Bounds on ⟨1/r₂⟩ and ⟨p₁·p₂⟩ in the lowest P° state of charges −2, −1, +6 with masses 1, 1, ∞

Particles 1, 2 and 3 have charges −2, −1, +6 and masses 1, 1, ∞, and move in continuous space. With ħ = 1,
H = p₁²/2 + p₂²/2 − 12/r₁ − 6/r₂ + 2/r₁₂,
where r₁ and r₂ are measured from particle 3.
The P° sector has L = 1 and odd parity. Enclose ⟨1/r₂⟩ and ⟨p₁·p₂⟩ in the lowest P° state of the exact problem.

Bounds and intervals are rounded outwards (lower ends down, upper ends up). The percentage comes from the printed bounds.

Let E(h) be the sector's lowest level for H + hO. The exact state of H is a trial function for it, so E(h) ≤ E(0) + h⟨O⟩, and for h > 0
(E(h) − E(0))/h ≤ ⟨O⟩ ≤ (E(0) − E(−h))/h.
Both sides need lower bounds on E(±h), but only an upper bound on E(0), which Rayleigh–Ritz gives. The lower bounds are Temple's E ≥ ⟨H⟩ − σ²/(ρ − ⟨H⟩), with σ² the variance of Lehmann's optimal function. The number ρ bounds the second level of H ± hO from below. It comes from a comparison atom with a fixed centre, by Bazley's projection, which replaces 1/r₁₂ by the inverse of the matrix of r₁₂ on a few hydrogenic states. If each energy is enclosed to within δ, then for small h the interval's width is about |E″|h + 2δ/h, and the two errors balance at h = √(2δ/|E″|). There is no bound where no trial function gets below ρ at one of ±h.

O = 1/r₂ in the P° state. The functions are
ψ = [w₂P(Ω) + w₁P(Ω − 2)] exp(−12r₁ − 3.4r₂) + [w₂P(Ω − 1) + w₁P(Ω − 2)] exp(−14r₁ − 14r₂),
where wⱼ = xⱼ + iyⱼ, and each P(n) is any polynomial of degree n in r₁, r₂, r₁₂ (absent for n < 0).
h | ⟨O⟩ at Ω = 2 (16 terms, 0.1 s) | ⟨O⟩ at Ω = 4 (75 terms, 2 s) | ⟨O⟩ at Ω = 5 (131 terms, 7 s)
0.2 | [0.49, 1.43] | [0.973, 1.035] | [0.978, 1.031]
0.06 | [−0.5, 2.4] | [0.978, 1.030] | [0.994, 1.014]
0.02 | [−3.4, 5.3] | [0.94, 1.07] | [0.996, 1.012]
0.006 | [−14, 16] | [0.82, 1.19] | [0.986, 1.022]
0.002 | [−42, 44] | [0.4, 1.6] | [0.954, 1.054]
0.0006 | [−142, 144] | [−0.8, 2.9] | [0.84, 1.17]
At h = −0.02, H + hO = 0.5p₁² + 0.5p₂² − 12/r₁ − 6.02/r₂ + 2/r₁₂. Without the repulsion its second level is 1s3p at −74.013, and projecting on 8 states gives −72.939, which rounds down to ρ = −72.94. The last column's entry at h = 0.02 comes from E(−0.02) ≥ −74.024629, E(0) ≤ −74.004394 and E(0.02) ≥ −73.984459, and the others likewise from bounds that aren't shown. The Ritz functions themselves give ⟨O⟩ = 1.041, 1.005 and 1.004, uncertified. Second differences of Ritz values give |E″| ≈ 0.25, so the balance predicts h ≈ 0.094 at Ω = 4 (δ = 0.0011) and h ≈ 0.028 at Ω = 5 (δ = 9.8e-5), and is quoted only where it fits the table.

O = p₁·p₂ in the P° state.
h | ⟨O⟩ at Ω = 2 (16 terms, 0.2 s) | ⟨O⟩ at Ω = 4 (75 terms, 2 s) | ⟨O⟩ at Ω = 5 (131 terms, 8 s)
0.1 | no bound | no bound | no bound
0.03 | no bound | no bound | no bound
0.01 | [−9, 36] | [−0.13, 0.49] | [−0.033, 0.059]
0.003 | [−29, 39] | [−0.38, 0.52] | [−0.042, 0.052]
0.001 | [−85, 95] | [−1.1, 1.3] | [−0.11, 0.12]
0.0003 | [−284, 295] | [−3.6, 3.8] | [−0.34, 0.35]
At h = −0.01, |p₁·p₂| ≤ (p₁² + p₂²)/2 gives H + hO ≥ 0.495p₁² + 0.495p₂² − 12/r₁ − 6/r₂ + 2/r₁₂. Without the repulsion its second level is 1s3p at −74.747, and projecting on 8 states gives −73.666, which rounds down to ρ = −73.67. The last column's entry at h = 0.01 comes from E(−0.01) ≥ −74.004982, E(0) ≤ −74.004394 and E(0.01) ≥ −74.004719, and the others likewise from bounds that aren't shown. The Ritz functions themselves give ⟨O⟩ = −0.007, −0.002 and −0.002, uncertified.

What follows, from the best two ends in each table.
0.996 ≤ ⟨1/r₂⟩ ≤ 1.012, a width of 1.6% of its midpoint. By Jensen's inequality ⟨r₂⟩ ≥ 0.988.
−0.033 ≤ ⟨p₁·p₂⟩ ≤ 0.052. Its sign isn't decided.